A Schur complement for Rydberg atoms with blockade on an open chain of six sites

The bonds ⟨ij⟩ are 1–2, 2–3, 3–4, 4–5, 5–6. Each atom is 0 or 1 (excited, at energy δ), and bonded atoms are never both excited. Each allowed flip has amplitude −g. Enclose the lowest eigenvalue E₀ for
  (a) g = 1; δ = 4
  (b) g = 3; δ = 4

Bounds, including intermediate ones, are rounded outwards (lower ones down, upper ones up). Percentages come from the rounded numbers as printed.

(a) No off-diagonal element is positive, so by Perron–Frobenius some ground state is nonnegative and has every symmetry. Up to the site permutation (1 6)(2 5)(3 4), the amplitudes (with their weights) are ψ₁ on 000000 (1), ψ₂ on 100000 (2), ψ₃ on 010000 (2), ψ₄ on 001000 (2), ψ₅ on 101000 (2), ψ₆ on 100100 (2), ψ₇ on 100010 (2), ψ₈ on 100001 (1), ψ₉ on 010100 (2), ψ₁₀ on 010010 (1), ψ₁₁ on 101010 (2), ψ₁₂ on 101001 (2). The weight w counts the configurations that share an amplitude. H is symmetric for the squared norm Σ wψ², and ⟨H⟩ = Σ wψ(Hψ)/Σ wψ². On the amplitudes, H acts as
  (Hψ)₁ = −2ψ₂ − 2ψ₃ − 2ψ₄
  (Hψ)₂ = −ψ₁ + 4ψ₂ − ψ₅ − ψ₆ − ψ₇ − ψ₈
  (Hψ)₃ = −ψ₁ + 4ψ₃ − ψ₇ − ψ₉ − ψ₁₀
  (Hψ)₄ = −ψ₁ + 4ψ₄ − ψ₅ − ψ₆ − ψ₉
  (Hψ)₅ = −ψ₂ − ψ₄ + 8ψ₅ − ψ₁₁ − ψ₁₂
  (Hψ)₆ = −ψ₂ − ψ₄ + 8ψ₆ − ψ₁₂
  (Hψ)₇ = −ψ₂ − ψ₃ + 8ψ₇ − ψ₁₁
  (Hψ)₈ = −2ψ₂ + 8ψ₈ − 2ψ₁₂
  (Hψ)₉ = −ψ₃ − ψ₄ + 8ψ₉ − ψ₁₁
  (Hψ)₁₀ = −2ψ₃ + 8ψ₁₀
  (Hψ)₁₁ = −ψ₅ − ψ₇ − ψ₉ + 12ψ₁₁
  (Hψ)₁₂ = −ψ₅ − ψ₆ − ψ₈ + 12ψ₁₂

Single out ψ₁, which has the lowest diagonal entry. Call its index a, and write Hₐₖ for the coefficient of ψₖ in (Hψ)ₐ. The block Q of the other amplitudes has no positive off-diagonal element. So for any positive vector u, it exceeds the diagonal matrix of the ratios dₖ = (Qu)ₖ/uₖ by a sum of squares. Eliminating those amplitudes then proves H ≥ E, if E is below every dₖ and Σₖ HₐₖHₖₐ/(dₖ − E) ≤ Hₐₐ − E. With u = (1, …, 1) the ratios are 0, 1, 1, 4, 5, 5, 4, 5, 6, 9, 9, and E = −2.22 passes:
  2/(0 + 2.22) + 2/(1 + 2.22) + 2/(1 + 2.22) ≤ 2.1432 ≤ 2.22.

With u = (3, 3, 3, 1, 1, 1, 1, 1, 1, 1, 1) the ratios are 8/3, 3, 3, 0, 1, 1, 0, 1, 2, 9, 9, and E = −1.41 passes:
  2/(8/3 + 1.41) + 2/(3 + 1.41) + 2/(3 + 1.41) ≤ 1.3977 ≤ 1.41.

For an upper bound, ψ = (23, 5, 5, 5, 1, 1, 1, 1, 1, 1, 0, 0) has Hψ = (−30, −7, −6, −6, −2, −2, −2, −2, −2, −2, −3, −3) and ⟨H⟩ = (−690 − 70 − 60 − 60 − 4 − 4 − 4 − 2 − 4 − 2)/(529 + 50 + 50 + 50 + 2 + 2 + 2 + 1 + 2 + 1) = −900/689 ≤ −1.3062. Second-order perturbation theory, Hₐₐ − Σₖ HₐₖHₖₐ/(Hₖₖ − Hₐₐ), gives −1/2 − 1/2 − 1/2 = −1.5, provably too low.

Hence −1.41 ≤ E₀ ≤ −1.3062, a gap of 7.9% of the trial energy's depth below the best unsymmetrized configuration (at 0). Numerically (uncertified) E₀ ≈ −1.3122, so the lower bound has 94% of the slack.

(b) Now
  (Hψ)₁ = −6ψ₂ − 6ψ₃ − 6ψ₄
  (Hψ)₂ = −3ψ₁ + 4ψ₂ − 3ψ₅ − 3ψ₆ − 3ψ₇ − 3ψ₈
  (Hψ)₃ = −3ψ₁ + 4ψ₃ − 3ψ₇ − 3ψ₉ − 3ψ₁₀
  (Hψ)₄ = −3ψ₁ + 4ψ₄ − 3ψ₅ − 3ψ₆ − 3ψ₉
  (Hψ)₅ = −3ψ₂ − 3ψ₄ + 8ψ₅ − 3ψ₁₁ − 3ψ₁₂
  (Hψ)₆ = −3ψ₂ − 3ψ₄ + 8ψ₆ − 3ψ₁₂
  (Hψ)₇ = −3ψ₂ − 3ψ₃ + 8ψ₇ − 3ψ₁₁
  (Hψ)₈ = −6ψ₂ + 8ψ₈ − 6ψ₁₂
  (Hψ)₉ = −3ψ₃ − 3ψ₄ + 8ψ₉ − 3ψ₁₁
  (Hψ)₁₀ = −6ψ₃ + 8ψ₁₀
  (Hψ)₁₁ = −3ψ₅ − 3ψ₇ − 3ψ₉ + 12ψ₁₁
  (Hψ)₁₂ = −3ψ₅ − 3ψ₆ − 3ψ₈ + 12ψ₁₂

Single out ψ₁. With u = (19, 16, 17, 9, 8, 8, 9, 8, 7, 4, 4) the ratios are −26/19, −5/16, −7/17, −20/3, −7, −53/8, −22/3, −47/8, −40/7, −27/4, −15/2, and E = −7.73 passes:
  18/(−26/19 + 7.73) + 18/(−5/16 + 7.73) + 18/(−7/17 + 7.73) ≤ 7.7158 ≤ 7.73.

For an upper bound, ψ = (22, 10, 8, 9, 4, 4, 4, 5, 4, 3, 2, 2) has Hψ = (−162, −77, −67, −66, −37, −31, −28, −32, −25, −24, −12, −15) and ⟨H⟩ = (−3564 − 1540 − 1072 − 1188 − 296 − 248 − 224 − 160 − 200 − 72 − 48 − 60)/(484 + 200 + 128 + 162 + 32 + 32 + 32 + 25 + 32 + 9 + 8 + 8) = −271/36 ≤ −7.5277. Second-order perturbation theory gives −9/2 − 9/2 − 9/2 = −13.5, provably too low.

Hence −7.73 ≤ E₀ ≤ −7.5277, a gap of 2.7% of the trial energy's depth below the best unsymmetrized configuration (at 0). Numerically E₀ ≈ −7.5455, so the lower bound has 91% of the slack.